Stability against breakup of charges (+5, −1, −2, −2) of masses (1.5, 1.5, 1, 1) in a plane

Four point charges move in a continuous plane, with H = Σ pᵢ²/2mᵢ + Σᵢ<ⱼ qᵢqⱼ/rᵢⱼ and ħ = 1. Particles 1 to 4 have charges +5, −1, −2, −2 and masses 1.5, 1.5, 1, 1. E is the bottom of the spectrum, at zero total momentum, with identical particles symmetric in space. Labels such as 12 name groups of particles. Is there a bound state, and by how much?

All bounds are rounded outwards (lower ones down, upper ones up). Percentages come from the printed numbers and, except the first trial function's, are rounded down.

By the HVZ theorem the continuum starts at the lowest breakup into two fragments. A trial energy proves binding only against lower bounds on those. A fragment with no attraction counts as 0, and a pair with attraction −g/r and ν = 1/mᵢ + 1/mⱼ has −2g²/ν. Triples are bounded below by a verified local energy (Barta) or by their pairs. Upper bounds come from Gaussians or from their own breakups. Rounded outwards:
12: g = 5, ν = 4/3, energy −37.5
13, 14: g = 10, ν = 5/3, energy −120
123, 124: [−140.303, −139.910], at least 16% below its pair 13
134: [−191.631, −191.045], at least 59% below its pair 13

The breakups, up to symmetry, are:
fragments | their charges | energy
134 + 2 | +1, −1 | [−191.631, −191.045]
123 + 4 | +2, −2 | [−140.303, −139.910]
13 + 24 | +3, −3 | −120
12 + 34 | +4, −4 | −37.5
234 + 1 | −5, +5 | 0
The lowest is 134 + 2. If the lowest breakup has oppositely charged fragments, their 1/r tail binds them. Here every breakup is of that type. So the system is bound whatever a trial function gives.

A first trial function is exp(−Σ aᵢⱼrᵢⱼ²), with a₁₂ = 1.2, a₁₃ = a₁₄ = 42 and the rest zero. Its kinetic energy is Σaν ≈ (1.2 × 4/3 + 2 × 42 × 5/3) ≈ 141.6. Each ⟨1/r⟩ is √(2π/Ω), where Ω is the pair's resistance in a network of conductances aᵢⱼ: Ω₁₂ = 0.8333, Ω₁₃ = Ω₁₄ = 0.02381, Ω₂₃ = Ω₂₄ = 0.8571, Ω₃₄ = 0.04762. The potential energy is −5 × 2.746 − 20 × 16.24 + 4 × 2.708 + 4 × 11.49 ≈ −281.7. The total, about −140.1, is 27% short of −191.631.

Sums of such Gaussians, symmetrized and with every aᵢⱼ locally optimized as a random search adds terms, under a growing cap on their widths, give in ball arithmetic the upper bounds U. Margins are relative, and rounded down.
Gaussians | U | margin below −191.631 | below −191.045 (no proof) | seconds
1 | −161.5 | −15.8% | −15.5% | 0.02
3 | −189.3 | −1.22% | −0.914% | 0.07
8 | −193.8 | 1.13% | 1.44% | 0.3
20 | −195.720 | 2.13% | 2.44% | 1.1
60 | −196.120 | 2.34% | 2.65% | 3.3
200 | −196.148 | 2.35% | 2.67% | 13

U first passes −191.631 with eight Gaussians. The system is bound, by at least 4.51. A separate splitting of H into triples gives E ≥ −200.11, so the binding energy is at most 9.07.

In the last trial state (⟨1/r⟩ is rounded so as to raise the energy, and ⟨r⟩ is uncertified):
pairs | qᵢqⱼ | ⟨1/r⟩ | ⟨r⟩ | ⟨r⟩ of the pair alone
12 | −5 | 8.7229 | 0.258 | 0.133
13, 14 | −10 | 21.142 | 0.0987 | 0.0833
23, 24 | +2 | 6.7100 | 0.277 | –
34 | +4 | 11.834 | 0.140 | –